Lattice gas on the Shastry–Sutherland lattice, with V₁, V₂, V₃ and Y

The infinite Shastry–Sutherland lattice has sites (1,−2), (−2,−1), (2,1), (−1,2), repeated with periods (6,0) and (0,6), with metric R² = x² + y². Each site has an occupation n = 0 or 1, and H = Σ V nᵢnⱼ + Σ Y nᵢnⱼnₖnₗ, counting each pair once, with couplings labelled by symmetry class. Y acts on every image of the square (1,−2), (−2,−1), (2,1), (−1,2) (1/2 per site).

class | R² | example | pairs per site
1 | 8 | (4,−1) to (2,1) | 1/2
2 | 10 | (2,1) to (−1,2) | 2
3 | 20 | (−2,−1) to (2,1) | 1

Bound the least energy per site E₀ at each density θ from 0 to 1, for (V₁, V₂, V₃, Y) = (3, 2, 1, 1), (10, 7, 1, −1), (10, 8, 2, −3), (12, 10, −3, 1) and (5, 1, −2, 1).

With spatial averages θ = ⟨n⟩, P = ⟨nᵢnⱼ⟩ and U = ⟨nᵢnⱼnₖnₗ⟩, the energy per site is E = (1/2)V₁P₁ + 2V₂P₂ + V₃P₃ + (1/2)YU. An inequality that holds in every state of a small cluster can be averaged over all the cluster's symmetry images. That makes it a linear constraint on these moments in any configuration, periodic or not. Below, a, b, c, … are the values on a cluster's sites, in order, and brackets give the classes of their pairs. Coexisting domains of two structures attain the chord between their points (θ, E). Kanamori's method proves a chord to be E₀ by writing E minus the chord as a sum of nonnegative terms.

For (3, 2, 1, 1), E = (3/2)P₁ + 4P₂ + P₃ + (1/2)U. A search of periodic cells suggests these structures, with moments (θ, P₁, P₂, P₃, U):
I: the empty lattice; (0, 0, 0, 0, 0); E = 0
II: particles only where x + y ≡ 2 mod 3 (4-site cell); (1/4, 0, 0, 0, 0); E = 0
III: particles only where y ≡ 1, 5 mod 9 (12-site cell); (1/3, 0, 0, 1/6, 0); E = 1/6
IV: particles only where x ≡ 2 mod 3 (4-site cell); (1/2, 0, 1/4, 0, 0); E = 1
V: vacancies only where y ≡ 1, 5 mod 9 (12-site cell); (2/3, 1/3, 1/3, 1/2, 0); E = 7/3
VI: vacancies only where x + y ≡ 2 mod 3 (4-site cell); (3/4, 1/2, 1/2, 1/2, 0); E = 13/4
VII: the full lattice; (1, 1, 1, 1, 1); E = 7

Chord I–II is exact, as E = (3/2)P₁ + 4P₂ + P₃ + (1/2)U ≥ 0.
On the square a (1,−2), b (−2,−1), c (2,1), d (−1,2) [ab, ac, bd, cd in class 2; ad, bc in 3], the integer N = a+b+c+d has ⟨N⟩ = 4θ and ⟨N²⟩ = 4θ + 8P₂ + 4P₃, so (N−1)(N−2) ≥ 0 gives L₁ = 1 − 4θ + 4P₂ + 2P₃ ≥ 0.
Chord II–III is exact, as E − (2θ − 1/2) = (1/2)L₁ + (3/2)P₁ + 2P₂ + (1/2)U ≥ 0.
On the triangle a (2,1), b (−1,2), c (1,4) [bc in 1; ab, ac in 2], (a+b+c−1)(a+b+c−2) ≥ 0 gives L₂ = 1 − 3θ + P₁ + 2P₂ ≥ 0.
Chord III–IV is exact, as E − (5θ − 3/2) = (1/2)L₁ + L₂ + (1/2)P₁ + (1/2)U ≥ 0.
On (4,−1), (2,1) [in class 1], L₃ = ⟨(1−a)(1−b)⟩ = 1 − 2θ + P₁ ≥ 0.
On the sites of L₁, N = a+b+c+d has ⟨N⟩ = 4θ and ⟨N²⟩ = 4θ + 8P₂ + 4P₃, so (N−2)(N−3) ≥ 0 gives L₄ = 3 − 8θ + 4P₂ + 2P₃ ≥ 0.
Chord IV–V is exact, as E − (8θ − 3) = L₂ + (1/2)L₃ + (1/2)L₄ + (1/2)U ≥ 0.
On (2,1), (−1,2) [in class 2], L₅ = ⟨(1−a)(1−b)⟩ = 1 − 2θ + P₂ ≥ 0.
Chord V–VI is exact, as E − (11θ − 5) = (3/2)L₃ + (1/2)L₄ + 2L₅ + (1/2)U ≥ 0.
On (−2,−1), (2,1) [in class 3], L₆ = ⟨(1−a)(1−b)⟩ = 1 − 2θ + P₃ ≥ 0.
On the square a (1,−2), b (−2,−1), c (2,1), d (−1,2), add these lines, whose means follow the arrows:
  2(a + b + c + d) → 8θ
  −(ab + ac + bd + cd) → −4P₂
  −4(ad + bc) → −8P₃
  4abcd → 4U
Over 2⁴ states the least sum is 0, so L₇ = 2θ − P₂ − 2P₃ + U ≥ 0.
Chord VI–VII is exact, as E − (15θ − 8) = (3/2)L₃ + (9/2)L₅ + 2L₆ + (1/2)L₇ ≥ 0.

So at chemical potential μ the ground state has θ = 1/4 for 0 < μ < 2, θ = 1/3 for 2 < μ < 5, θ = 1/2 for 5 < μ < 8, θ = 2/3 for 8 < μ < 11 and θ = 3/4 for 11 < μ < 15. A linear program at fixed θ also bounds E₀, starting from the range that the one-site moment leaves each term alone (Fréchet's inequalities). The table gives its bound at the θ of II, III, IV, V and VI as larger clusters are admitted, and the worst gap there, relative to the 21/32 by which IV beats a random arrangement with the same θ, which has E = 53/32.

θ | 1/4 | 1/3 | 1/2 | 2/3 | 3/4 | gap
each term alone (Fréchet) | 0 | 0 | 0 | 13/6 | 13/4 | 152%
plus L on ≤ 3 sites | 0 | 0 | 3/4 | 13/6 | 13/4 | 38%
plus L on ≤ 4 sites | 0 | 1/6 | 1 | 7/3 | 13/4 | 0

For (10, 7, 1, −1), E = 5P₁ + 14P₂ + P₃ − (1/2)U. The candidates are:
I: θ = 0, E = 0
II: θ = 1/4, E = 0
III: θ = 1/3, E = 1/6
VIII: particles only where x ≡ 0 mod 2 (4-site cell); (1/2, 1/2, 0, 1/2, 0); E = 3
V: θ = 2/3, E = 41/6
VII: θ = 1, E = 39/2

On the sites of L₇, add:
  ab + ac + bd + cd → 4P₂
  −4abcd → −4U
Over 2⁴ states the least sum is 0, so L₈ = P₂ − U ≥ 0.
Chord I–II is exact, as E = (1/2)L₈ + 5P₁ + (27/2)P₂ + P₃ ≥ 0.
Chord II–III is exact, as E − (2θ − 1/2) = (1/2)L₁ + (1/2)L₈ + 5P₁ + (23/2)P₂ ≥ 0.
Chord III–VIII is exact, as E − (17θ − 11/2) = (1/2)L₁ + 5L₂ + (1/2)L₈ + (3/2)P₂ ≥ 0.
On the square a (1,−2), b (−2,−1), c (2,1), d (−1,2) [ab, ac, bd, cd in 2; ad, bc in 3; abcd in U], L₉ = ⟨a(1−b)(1−c)(1−d) + (1−a)(1−c)(1−d) + (1−a)(1−b)(1−d) + (1−a)(1−b)(1−c)⟩ = 3 − 8θ + 4P₂ + 2P₃ − U ≥ 0.
Chord VIII–V is exact, as E − (23θ − 17/2) = 5L₂ + 2L₅ + (1/2)L₉ ≥ 0.
Chord V–VII is exact, as E − (38θ − 37/2) = 5L₃ + 12L₅ + (1/2)L₉ ≥ 0.
So θ = 1/4 for 0 < μ < 2, θ = 1/3 for 2 < μ < 17, θ = 1/2 for 17 < μ < 23 and θ = 2/3 for 23 < μ < 38. At θ = 1/3 the linear program's bound, with Fréchet's inequalities always kept, drops from 1/6 to 0 without L₁ and 0 without L₈. No other single L matters there.

For (10, 8, 2, −3), E = 5P₁ + 16P₂ + 2P₃ − (3/2)U. The candidates are:
I: θ = 0, E = 0
II: θ = 1/4, E = 0
III: θ = 1/3, E = 1/3
VIII: θ = 1/2, E = 7/2
V: θ = 2/3, E = 8
IX: vacancies only where x − y ≡ 1, 11 mod 12 (8-site cell); (3/4, 1/2, 1/2, 3/4, 1/2); E = 45/4
VII: θ = 1, E = 43/2

Chord I–II is exact, as E = (3/2)L₈ + 5P₁ + (29/2)P₂ + 2P₃ ≥ 0.
Chord II–III is exact, as E − (4θ − 1) = L₁ + (3/2)L₈ + 5P₁ + (21/2)P₂ ≥ 0.
Chord III–VIII is exact, as E − (19θ − 6) = L₁ + 5L₂ + (3/2)L₈ + (1/2)P₂ ≥ 0.
On a (1,−2), b (−4,1), c (2,1), d (−1,2), e (1,4) [de in 1; ac, bd, cd, ce in 2; ad in 3; ab, be in a further class 5, with R² = 34; ae, bc in a further class 6, with R² = 36], N = b+c+2d+e−a has ⟨N⟩ = 4θ and ⟨N²⟩ = 8θ + 4P₁ + 8P₂ − 4P₃, so (N−2)(N−3) ≥ 0 gives L₁₀ = 3 − 6θ + 2P₁ + 4P₂ − 2P₃ ≥ 0.
Chord VIII–V is exact, as E − (27θ − 10) = 4L₂ + (3/2)L₉ + (1/2)L₁₀ ≥ 0.
Chord V–IX is exact, as E − (39θ − 18) = 4L₃ + 8L₅ + (3/2)L₉ + (1/2)L₁₀ ≥ 0.
Chord IX–VII is exact, as E − (41θ − 39/2) = 5L₃ + (23/2)L₅ + (1/2)L₈ + L₉ ≥ 0.
So θ = 1/4 for 0 < μ < 4, θ = 1/3 for 4 < μ < 19, θ = 1/2 for 19 < μ < 27, θ = 2/3 for 27 < μ < 39 and θ = 3/4 for 39 < μ < 41. At θ = 1/3 the linear program's bound drops from 1/3 to 0 without L₁ and −1/6 without L₈. No other single L matters there.

For (12, 10, −3, 1), E = 6P₁ + 20P₂ − 3P₃ + (1/2)U. The candidates are:
I: θ = 0, E = 0
X: particles only where x − y ≡ 1, 11 mod 12 (8-site cell); (1/4, 0, 0, 1/4, 0); E = −3/4
III: θ = 1/3, E = −1/2
VIII: θ = 1/2, E = 3/2
V: θ = 2/3, E = 43/6
IX: θ = 3/4, E = 11
VII: θ = 1, E = 47/2

Chord I–X is exact, as E + 3θ = (3/2)L₇ + L₈ + 6P₁ + (41/2)P₂ ≥ 0.
On the sites of L₁₀, N = b+c+2d+e−a has ⟨N⟩ = 4θ and ⟨N²⟩ = 8θ + 4P₁ + 8P₂ − 4P₃, so (N−1)(N−2) ≥ 0 gives L₁₁ = 1 − 2θ + 2P₁ + 4P₂ − 2P₃ ≥ 0.
Chord X–III is exact, as E − (3θ − 3/2) = (3/2)L₁₁ + 3P₁ + 14P₂ + (1/2)U ≥ 0.
Chord III–VIII is exact, as E − (12θ − 9/2) = (3/2)L₁ + 3L₁₁ + 2P₂ + (1/2)U ≥ 0.
Chord VIII–V is exact, as E − (34θ − 31/2) = 3L₂ + 8L₅ + (3/2)L₁₀ + (1/2)U ≥ 0.
Chord V–IX is exact, as E − (46θ − 47/2) = 4L₃ + (33/2)L₅ + (1/2)L₇ + L₁₀ ≥ 0.
Chord IX–VII is exact, as E − (50θ − 53/2) = 6L₃ + (41/2)L₅ + (3/2)L₇ + L₈ ≥ 0.
So θ = 1/4 for −3 < μ < 3, θ = 1/3 for 3 < μ < 12, θ = 1/2 for 12 < μ < 34, θ = 2/3 for 34 < μ < 46 and θ = 3/4 for 46 < μ < 50.

For (5, 1, −2, 1), E = (5/2)P₁ + 2P₂ − 2P₃ + (1/2)U. The candidates are:
I: θ = 0, E = 0
X: θ = 1/4, E = −1/2
XI: particles only where 3x + y ≡ 1, 11 mod 12 (8-site cell); (1/2, 0, 1/4, 1/2, 1/4); E = −3/8
V: θ = 2/3, E = 1/2
IX: θ = 3/4, E = 1
VII: θ = 1, E = 3

Chord I–X is exact, as E + 2θ = L₇ + (1/2)L₈ + (5/2)P₁ + (5/2)P₂ ≥ 0.
On a (1,−2), b (−2,−1), c (−4,1), d (2,1), e (−1,2), f (1,4), add:
  a − (c + e + f) → −2θ
  2bc + ef → 3P₁
  2ce + be + df − ab → 3P₂
  −(ae + bd) → −2P₃
  cf − ac → 0, in class 5
  abde → U
Over 2⁶ states the least sum is −1, so L₁₂ = 1 − 2θ + 3P₁ + 3P₂ − 2P₃ + U ≥ 0.
Chord X–XI is exact, as E − ((1/2)θ − 5/8) = (3/8)L₇ + (1/2)L₁₁ + (1/8)L₁₂ + (9/8)P₁ ≥ 0.
Chord XI–V is exact, as E − ((21/4)θ − 3) = (1/4)L₂ + (5/4)L₃ + (1/2)L₇ + (1/2)L₁₀ ≥ 0.
Chord V–IX is exact, as E − (6θ − 7/2) = (3/2)L₃ + (1/2)L₅ + (1/2)L₇ + (1/2)L₁₀ ≥ 0.
Chord IX–VII is exact, as E − (8θ − 5) = (5/2)L₃ + (5/2)L₅ + L₇ + (1/2)L₈ ≥ 0.
So θ = 1/4 for −2 < μ < 1/2, θ = 1/2 for 1/2 < μ < 21/4, θ = 2/3 for 21/4 < μ < 6 and θ = 3/4 for 6 < μ < 8.

The searches whose results were kept took 0.7 s.